Handy–Bessis bounds for the well cosh 4x − 2 cosh x

A particle on the whole line has H = p² + V, with V = cosh 4x − 2 cosh x and ħ = 2m = 1. Bound the lowest level, E₀.

Bounds, including derived ones, are rounded outwards (lower ones down, upper ones up). Widths come from the printed numbers.

In z = eˣ the potential is 0.5z⁴ − z − z⁻¹ + 0.5z⁻⁴, and a prime is d/dx = z d/dz. The lowest state has no node, so μₜ = ∫zᵗψ dx are the moments of a positive measure. For a test function h, (H − E)h = R with
  R = −h″ + (0.5z⁴ − z − z⁻¹ + 0.5z⁻⁴ − E)h.
At E = E₀, ∫Rψ dx = 0. Taking h = zᵗ for any integer t gives
  0.5μₜ₊₄ − μₜ₊₁ − [t² + E]μₜ − μₜ₋₁ + 0.5μₜ₋₄ = 0
With μ₀ = 1 and μ₋ₜ = μₜ, in terms of E, μ₁, μ₂ and μ₃,
  μ₄ = E + 2μ₁
  μ₅ = 2 + 2μ₁ + 2Eμ₁ + 2μ₂ − μ₃
  μ₆ = 2μ₁ + 7μ₂ + 2Eμ₂ + 2μ₃
  μ₇ = 2E + 3μ₁ + 2μ₂ + 18μ₃ + 2Eμ₃
  μ₈ = 3 + 32E + 2E² + 68μ₁ + 8Eμ₁ + 4μ₂

Their Hankel matrix must be positive, also when weighted by z. Where that fails, some h has R > 0, which the integral above forbids at E₀. At E = 1,
  h = z² − 6z + 11.8 − 6z⁻¹ + z⁻²
  h″ = 4z² − 6z − 6z⁻¹ + 4z⁻²
  R = 0.5z⁶ − 3z⁵ + 5.9z⁴ − 4z³ + 1.5z² − 0.8z + 0.2 − 0.8z⁻¹ + 1.5z⁻² − 4z⁻³ + 5.9z⁻⁴ − 3z⁻⁵ + 0.5z⁻⁶
R is positive for z > 0, with minimum 0.40 at z ≈ 1.00. As h > 0 too, the local energy E + R/h exceeds E, and E₀ > 1 (Barta).
At E = 2.49,
  h = z⁴ − 15z³ + 90.2z² − 269.9z + 403.434 − 269.9z⁻¹ + 90.2z⁻² − 15z⁻³ + z⁻⁴
  h″ = 16z⁴ − 135z³ + 360.8z² − 269.9z − 269.9z⁻¹ + 360.8z⁻² − 135z⁻³ + 16z⁻⁴
  R = 0.5z⁸ − 7.5z⁷ + 45.1z⁶ − 135.95z⁵ + 198.227z⁴ − 53.8z³ − 255.398z² + 440.817z − 463.75066 + 440.817z⁻¹ − 255.398z⁻² − 53.8z⁻³ + 198.227z⁻⁴ − 135.95z⁻⁵ + 45.1z⁻⁶ − 7.5z⁻⁷ + 0.5z⁻⁸
R is positive for z > 0, with minimum 0.011 at z ≈ 0.689 and 1.45. Also h > 0, so E₀ > 2.49.
At E = 3,
  h = z³ − 10z² + 37z − 59.08 + 37z⁻¹ − 10z⁻² + z⁻³
  h″ = 9z³ − 40z² + 37z + 37z⁻¹ − 40z⁻² + 9z⁻³
  R = 0.5z⁷ − 5z⁶ + 18.5z⁵ − 30.54z⁴ + 16.5z³ + 27z² − 78.42z + 103.24 − 78.42z⁻¹ + 27z⁻² + 16.5z⁻³ − 30.54z⁻⁴ + 18.5z⁻⁵ − 5z⁻⁶ + 0.5z⁻⁷
R is positive for z > 0, with minimum 0.092 at z ≈ 0.702 and 1.42. Here h changes sign at z ≈ 0.368 and 2.72. Kept only where h < 0, so that hR < 0, the test function is a trial state of energy below E, so E₀ < 3.
At E = 2.55,
  h = z⁵ − 24z⁴ + 237z³ − 1213z² + 3384z − 4942.6 + 3384z⁻¹ − 1213z⁻² + 237z⁻³ − 24z⁻⁴ + z⁻⁵
  h″ = 25z⁵ − 384z⁴ + 2133z³ − 4852z² + 3384z + 3384z⁻¹ − 4852z⁻² + 2133z⁻³ − 384z⁻⁴ + 25z⁻⁵
  R = 0.5z⁹ − 12z⁸ + 118.5z⁷ − 607.5z⁶ + 1688.45z⁵ − 2264.1z⁴ + 191.65z³ + 3717.65z² − 5738.6z + 5811.63 − 5738.6z⁻¹ + 3717.65z⁻² + 191.65z⁻³ − 2264.1z⁻⁴ + 1688.45z⁻⁵ − 607.5z⁻⁶ + 118.5z⁻⁷ − 12z⁻⁸ + 0.5z⁻⁹
R is positive for z > 0, with minimum 0.72 at z ≈ 0.540 and 1.85. Here h changes sign at z ≈ 0.289 and 3.47, so E₀ < 2.55.
The table has the best bounds found as more moments are used, each with an exactly checked h. Diagonalization guides the search for E. The interval's width is relative to the first excitation energy, E₁ − E₀ ≈ 8.29.

moments | matrix size | E₀ | width | seconds
z⁻⁴ to z⁴ | 5 | ≥ −1.1 | — | 0.03
z⁻⁵ to z⁵ | 6 | ≥ −1.1 | — | 0.03
z⁻⁶ to z⁶ | 7 | ≥ 1.5 | — | 0.04
z⁻⁷ to z⁷ | 8 | [1.5, 2.84] | 0.16 | 0.04
z⁻⁸ to z⁸ | 9 | [2.494, 2.84] | 0.042 | 0.05
z⁻¹⁰ to z¹⁰ | 11 | [2.496, 2.522] | 0.0031 | 0.07
z⁻¹² to z¹² | 13 | [2.5134, 2.51477] | 1.7×10⁻⁴ | 0.1
z⁻¹⁴ to z¹⁴ | 15 | [2.514443, 2.51468] | 2.9×10⁻⁵ | 0.1
z⁻¹⁶ to z¹⁶ | 17 | [2.514484, 2.5144944] | 1.3×10⁻⁶ | 0.2

With moments from z⁻⁸ to z⁸: without the matrix weighted by z, only E₀ ≥ 1.9 is found.

Let E* be the lowest level for V = cosh 4x − cosh x. With test functions h,
  R = −h″ + (0.5z⁴ − 0.5z − 0.5z⁻¹ + 0.5z⁻⁴ − E)h
  0.5μₜ₊₄ − 0.5μₜ₊₁ − [t² + E]μₜ − 0.5μₜ₋₁ + 0.5μₜ₋₄ = 0
  μ₄ = E + μ₁
  μ₅ = 1 + 2μ₁ + 2Eμ₁ + μ₂ − μ₃
  μ₆ = μ₁ + 7μ₂ + 2Eμ₂ + μ₃
At E = 3.54,
  h = z⁴ − 15z³ + 90z² − 268.4z + 400.27 − 268.4z⁻¹ + 90z⁻² − 15z⁻³ + z⁻⁴
  h″ = 16z⁴ − 135z³ + 360z² − 268.4z − 268.4z⁻¹ + 360z⁻² − 135z⁻³ + 16z⁻⁴
  R = 0.5z⁸ − 7.5z⁷ + 45z⁶ − 134.7z⁵ + 188.095z⁴ + 8.4z³ − 491.9z² + 965.901z − 1147.5558 + 965.901z⁻¹ − 491.9z⁻² + 8.4z⁻³ + 188.095z⁻⁴ − 134.7z⁻⁵ + 45z⁻⁶ − 7.5z⁻⁷ + 0.5z⁻⁸
R is positive for z > 0, with minimum 0.036 at z ≈ 1.00. Also h > 0, so E* > 3.54.
At E = 4,
  h = z³ − 10z² + 37.1z − 59.44 + 37.1z⁻¹ − 10z⁻² + z⁻³
  h″ = 9z³ − 40z² + 37.1z + 37.1z⁻¹ − 40z⁻² + 9z⁻³
  R = 0.5z⁷ − 5z⁶ + 18.55z⁵ − 30.22z⁴ + 10.55z³ + 55.95z² − 150.28z + 200.66 − 150.28z⁻¹ + 55.95z⁻² + 10.55z⁻³ − 30.22z⁻⁴ + 18.55z⁻⁵ − 5z⁻⁶ + 0.5z⁻⁷
R is positive for z > 0, with minimum 0.036 at z ≈ 0.633 and 1.58. Here h changes sign at z ≈ 0.359 and 2.78, so E* < 4.
Moments from z⁻¹⁶ to z¹⁶ put E* in [3.5757417, 3.5757499], and E* − E₀ in [1.0612473, 1.0612659].